Replacing an exponential by a rational function for a Gaussian well in four dimensions

(a) A particle in four dimensions has H = −∇² + V with V = r²/4 − 150e^(−r²) (ħ²/2m = 1). E₀ is its lowest energy with angular momentum ℓ = 2. Enclose E₀ using only rational arithmetic for the lower bound.
(b) As in (a), with V = r² − 150e^(−r²).
(c) As in (a), with V = 4r² − 150e^(−r²).

Bounds are rounded outwards (lower ones down, upper ones up). Gaps and percentages come from the rounded numbers as printed.

(a) Writing ψ = r²Yf(r), with Y a spherical harmonic, makes f a radial function in 8 dimensions, with ∇²f = f″ + 7f′/r and weight r⁷.

For real W(r), integrating ‖f′ + Wf‖² by parts gives H = A†A + U, with A = d/dr + W and U = V + div W − W², where div W = W′ + 7W/r (it is enough to treat f that vanish near r = 0). As A†A ≥ 0, E₀ ≥ inf U, and a number lies under U if the difference can be written with no negative term. Cutting the series of e^(r²) makes the well deeper, so V may be replaced by a rational function under it.

With V ≥ r²/4 − 150/(1 + r²) and W = 20r/(r² + 2),
  div W − W² = −40(7r² − 8)/(r² + 2)²
  (r² + 1)(r² + 2)²(U + 356/5) = r⁸/4 + 1449r⁶/20 − 72r⁴ + 53r²/5 + 24/5 = (r² − 3/5)²(r⁴/4 + 291r²/4 + 40/3) + 563r⁴/300 + 41r²/100 ≥ 0
so E₀ ≥ −356/5 = −71.2.

With V ≥ r²/4 − 150/(1 + r² + r⁴/2) and W = 23r/(r² + 2),
  div W − W² = −23(17r² − 16)/(r² + 2)²
  (r² + 2)²(r⁴ + 2r² + 2)(U + 259/4) = r¹⁰/4 + 265r⁸/4 + r⁶ + 393r⁴/2 − 208r² + 54 = (r² − 1/2)²(r⁶/4 + 50r⁴ + 32r² + 216) + 33r⁸/2 + 303r⁶/16 ≥ 0
so E₀ ≥ −259/4 = −64.75.

With V ≥ r²/4 − 150/(1 + r² + r⁴/2 + r⁶/6) and W = 47r/(2(r² + 2)),
  div W − W² = −47(35r² − 32)/(4(r² + 2)²)
  (r² + 2)²(r⁶ + 3r⁴ + 6r² + 6)(U + 767/12) = r¹²/4 + 197r¹⁰/3 + 125r⁸/3 + 6707r⁶/12 + 457r⁴ − 1475r²/2 + 190 = r²(r² − 1/2)²(r⁶/4 + 791r⁴/12 + 5161r²/48 + 15599/24) + (69125/64)(r² − 5/12)² + 29r²/384 + 22915/9216 ≥ 0
so E₀ ≥ −767/12 > −63.92.

Upper bound. With the true V, f = e^(−ar²/2) has ⟨H⟩ = 4a + 1/a − 150(a/(a + 1))⁴, least near a = 9.56. For a = 19/2, E₀ ≤ 38 + 2/19 − 150(19/21)⁴ < −62.40.

So −63.92 ≤ E₀ ≤ −62.40, a gap of 4.0% of the kinetic energy (38.0). Numerically (uncertified) E₀ ≈ −62.541. On the same scale the lower bounds −71.20, −64.75 and −63.92 miss it by 23%, 5.8% and 3.6%, and the upper by 0.37%.

(b) With V ≥ r² − 150/(1 + r²) and W = 20r/(r² + 2),
  div W − W² = −40(7r² − 8)/(r² + 2)²
  (r² + 1)(r² + 2)²(U + 425/6) = r⁸ + 455r⁶/6 − 407r⁴/6 + 32r²/3 + 10/3 = (r² − 1/2)²(r⁴ + 461r²/6 + 35/4) + 5r²/24 + 55/48 ≥ 0
so E₀ ≥ −425/6 > −70.84.

With V ≥ r² − 150/(1 + r² + r⁴/2) and W = 23r/(r² + 2),
  div W − W² = −23(17r² − 16)/(r² + 2)²
  (r² + 2)²(r⁴ + 2r² + 2)(U + 1029/16) = r¹⁰ + 1125r⁸/16 + 71r⁶/8 + 1619r⁴/8 − 209r² + 101/2 = (r² − 1/2)²(r⁶ + 1141r⁴/16 + 1279r²/16 + 543/64) + 256(r² − 441/1024)² + 3679/4096 ≥ 0
so E₀ ≥ −1029/16 > −64.32.

With V ≥ r² − 150/(1 + r² + r⁴/2 + r⁶/6) and W = 47r/(2(r² + 2)),
  div W − W² = −47(35r² − 32)/(4(r² + 2)²)
  (r² + 2)²(r⁶ + 3r⁴ + 6r² + 6)(U + 763/12) = r¹² + 847r¹⁰/12 + 335r⁸/6 + 6997r⁶/12 + 479r⁴ − 1471r²/2 + 182 = r²(r² − 1/3)²(r⁶ + 285r⁴/4 + 929r²/9 + 34775/54) + (24215/27)(r² − 9/20)² + 55r²/486 + 31/80 ≥ 0
so E₀ ≥ −763/12 > −63.59.

Upper bound. With the true V, f = e^(−ar²/2) has ⟨H⟩ = 4a + 4/a − 150(a/(a + 1))⁴, least near a = 9.62. For a = 10, E₀ ≤ 40 + 2/5 − 150(10/11)⁴ < −62.05.

So −63.59 ≤ E₀ ≤ −62.05, a gap of 4.0% of the kinetic energy (38.3). Numerically (uncertified) E₀ ≈ −62.225. On the same scale the lower bounds −70.84, −64.32 and −63.59 miss it by 22%, 5.5% and 3.6%, and the upper by 0.46%.

(c) With V ≥ 4r² − 150/(1 + r²) and W = 21r/(r² + 2),
  div W − W² = −21(15r² − 16)/(r² + 2)²
  (r² + 1)(r² + 2)²(U + 279/4) = 4r⁸ + 359r⁶/4 − 337r⁴/4 − 5r² + 15 = (r² − 2/3)²(4r⁴ + 90r² + 135/4) + 61r⁶/12 + 2r⁴/9 ≥ 0
so E₀ ≥ −279/4 = −69.75.

With V ≥ 4r² − 150/(1 + r² + r⁴/2) and W = 23r/(r² + 2),
  div W − W² = −23(17r² − 16)/(r² + 2)²
  (r² + 2)²(r⁴ + 2r² + 2)(U + 316/5) = 4r¹⁰ + 436r⁸/5 + 221r⁶/5 + 1174r⁴/5 − 1014r²/5 + 208/5 = (r² − 2/5)²(4r⁶ + 5r⁴ + 65r²/2 + 260) + 427r⁸/5 + 753r⁶/50 ≥ 0
so E₀ ≥ −316/5 = −63.2.

With V ≥ 4r² − 150/(1 + r² + r⁴/2 + r⁶/6) and W = 47r/(2(r² + 2)),
  div W − W² = −47(35r² − 32)/(4(r² + 2)²)
  (r² + 2)²(r⁶ + 3r⁴ + 6r² + 6)(U + 312/5) = 4r¹² + 452r¹⁰/5 + 2271r⁸/20 + 13661r⁶/20 + 5733r⁴/10 − 7203r²/10 + 768/5 = (r² − 3/8)²(4r⁸ + 467r⁶/5 + 544r⁴/9 + 31648r²/45 + 16384/15) + 88267r⁸/720 + 6889r⁶/576 ≥ 0
so E₀ ≥ −312/5 = −62.4.

Upper bound. With the true V, f = e^(−ar²/2) has ⟨H⟩ = 4a + 16/a − 150(a/(a + 1))⁴, least near a = 9.82. For a = 10, E₀ ≤ 40 + 8/5 − 150(10/11)⁴ < −60.85.

So −62.40 ≤ E₀ ≤ −60.85, a gap of 4.0% of the kinetic energy (39.1). Numerically (uncertified) E₀ ≈ −60.979. On the same scale the lower bounds −69.75, −63.20 and −62.40 miss it by 22%, 5.7% and 3.6%, and the upper by 0.33%.